Seven strictly correlated electrons in a harmonic dot

In the continuous plane, seven electrons have the angle-averaged density ρ of oscillator orbitals of unit length. By radial nodes and angular momentum, the occupations are 2 in (0, 0), 4 in (0, 1) and 1 in (0, 2). Pairs at distance d repel with w = 1/d − 1/√(d² + 16). V is the least mean repulsion of any plan, a joint distribution of the 7 positions with density ρ.

Bounds on V are rounded outwards (lower ones down, upper ones up), and percentages come from the printed numbers unless stated otherwise.

A first bound uses only ∫r²ρ = 2·1 + 4·2 + 1·3 = 13. As Σ_{i<j} d² = 7Σ|r_i|² − |Σr_i|², the mean d² of the 21 pairs is at most (1/3)·13 ≈ 4.33, and since w is falling and convex in d², V is at least 21 times w at that d²: V ≥ 5.43.

Upper bounds. The mean number N(r) within r is 1, 2, … at r = 0.660, 0.914, 1.12, 1.32, 1.55, 1.84. Cut ρ into 1400 thin annuli of equal weight, deal them into 200 equally likely configurations, optimize each one's angles and rotate it at random. Placing electrons at N(r) = t, 1 + t, 2 + t, … for 0 < t < 1 gives V ≤ 7.5873, the zigzag t, 2 − t, 2 + t, 4 − t, 4 + t, … gives 7.5328, and annealing the deal gives 7.5145 (4 s).

Lower bounds. Suppose w ≥ g = u(r) + u(r′) + Σ_{l≤L} K_l(r, r′) cos lθ at all radii and mutual angles θ, where each kernel K_l is positive semidefinite. Summed over all pairs and self-pairs, its term is a sum of squared multipole moments, which average at least those of ρ (zero for l > 0). So V ≥ 6∫ρu + ½∬ρρK₀ − ½Σ∫ρK_l(r, r). A semidefinite program finds g in 18 radial splines, and interval arithmetic checks it everywhere, lowering it slightly where needed. Gaps to the best plan are relative to its repulsion:
L | unknowns | V ≥ | gap | time | g at r = r′ = 1.2
0 | 171 | 4.7125 | 37% | 4 s | 0.202
1 | 342 | 6.7077 | 11% | 4 s | 0.353 + 0.211 cos θ
2 | 513 | 7.3337 | 2.4% | 5 s | 0.444 + 0.334 cos θ + 0.093 cos 2θ
3 | 684 | 7.4874 | 0.36% | 6 s | 0.495 + 0.410 cos θ + 0.149 cos 2θ + 0.037 cos 3θ
4 | 855 | 7.5019 | 0.17% | 13 s | 0.516 + 0.441 cos θ + 0.172 cos 2θ + 0.054 cos 3θ + 0.010 cos 4θ
6 | 1197 | 7.5025 | 0.16% | 15 s | 0.515 + 0.441 cos θ + 0.172 cos 2θ + 0.054 cos 3θ + 0.010 cos 4θ
Terms of g under 0.0005 in size are left out.

So 7.5025 ≤ V ≤ 7.5145. What follows is uncertified. In the best plan, multipole fluctuations account for 7% of the unrounded gap (l = 0), 13% (l = 1), 15% (l = 2) and 7% (l = 4). The rest is any other l, w − g on the plan's pairs, and discretization.

The bound's derivative approximates the Kantorovich potential v = δV/δρ; a trap −v would balance the repulsion. The last three columns are averages over the best plan, for an electron at r and for the count within r:
r | N(r) | ρ | v − v(2.3) | outward force | distance to nearest neighbour | count's variance
0.31 | 0.20 | 0.69 | 2.40 | 0.47 | 1.2 | 0.16
0.52 | 0.60 | 0.76 | 2.28 | 0.71 | 1.2 | 0.24
0.73 | 1.24 | 0.80 | 2.08 | 1.1 | 1.1 | 0.18
0.89 | 1.89 | 0.79 | 1.88 | 1.4 | 1.2 | 0.32
1 | 2.40 | 0.76 | 1.72 | 1.5 | 1.2 | 0.46
1.2 | 3.39 | 0.66 | 1.42 | 1.6 | 1.1 | 0.24
1.3 | 3.89 | 0.60 | 1.26 | 1.6 | 1.2 | 0.36
1.4 | 4.36 | 0.53 | 1.10 | 1.5 | 1.2 | 0.37
1.6 | 5.22 | 0.38 | 0.805 | 1.4 | 1.3 | 0.37
1.8 | 5.89 | 0.25 | 0.537 | 1.3 | 1.4 | 0.10
2 | 6.36 | 0.15 | 0.300 | 1.1 | 1.4 | 0.23
2.3 | 6.76 | 0.060 | 0 | 0.90 | 1.6 | 0.18

How closely the rounded series for g follow w at r = r′ = 1.2 (rounded and not yet lowered, they can slightly exceed it):
θ | w | L = 1 | L = 2 | L = 4 | L = 6
15° | 2.943 | 0.557 | 0.847 | 1.134 | 1.133
30° | 1.363 | 0.536 | 0.780 | 0.979 | 0.978
45° | 0.845 | 0.502 | 0.680 | 0.780 | 0.779
60° | 0.594 | 0.459 | 0.565 | 0.592 | 0.591
75° | 0.450 | 0.408 | 0.450 | 0.448 | 0.447
90° | 0.359 | 0.353 | 0.351 | 0.354 | 0.353
105° | 0.299 | 0.298 | 0.277 | 0.296 | 0.295
120° | 0.259 | 0.248 | 0.231 | 0.259 | 0.258
150° | 0.215 | 0.170 | 0.201 | 0.215 | 0.214
180° | 0.202 | 0.142 | 0.203 | 0.203 | 0.202

Each program's dual is a relaxed pair distribution. In any plan 7 + 2⟨Σ_{i<j} cos lθ⟩ is a mean square, but these distributions need to keep it nonnegative only for l ≤ L:
l | L = 1 | L = 2 | L = 4 | L = 6 | plan
1 | 0.3 | 0.3 | 0.1 | 0.1 | 0.1
2 | −29 | 1.1 | 1.7 | 1.8 | 2.0
3 | 23 | −22 | 0.5 | 0.5 | 0.4
4 | 34 | 31 | 1.1 | 1.1 | 2.1
5 | −15 | 8 | 12 | 13 | 17
6 | −7 | 20 | 12 | 13 | 9

Some of the plan's configurations, as radii and angles from the outermost, with their repulsion before rounding:
2.5 at 0°, 1.4 at 177°, 1.3 at 247°, 1.3 at 108°, 1.0 at 315°, 0.99 at 39°, 0.22 at 186°: repulsion 7.45
2.3 at 0°, 1.6 at 164°, 1.4 at 238°, 1.2 at 96°, 1.1 at 304°, 0.82 at 28°, 0.38 at 188°: repulsion 7.49
1.9 at 0°, 1.7 at 176°, 1.4 at 248°, 1.4 at 108°, 0.88 at 310°, 0.82 at 46°, 0.48 at 182°: repulsion 7.65
2.1 at 0°, 1.6 at 139°, 1.6 at 223°, 1.1 at 76°, 1.1 at 286°, 0.67 at 1°, 0.56 at 180°: repulsion 7.45
2.0 at 0°, 1.8 at 180°, 1.6 at 279°, 1.2 at 62°, 0.93 at 127°, 0.74 at 223°, 0.63 at 339°: repulsion 7.54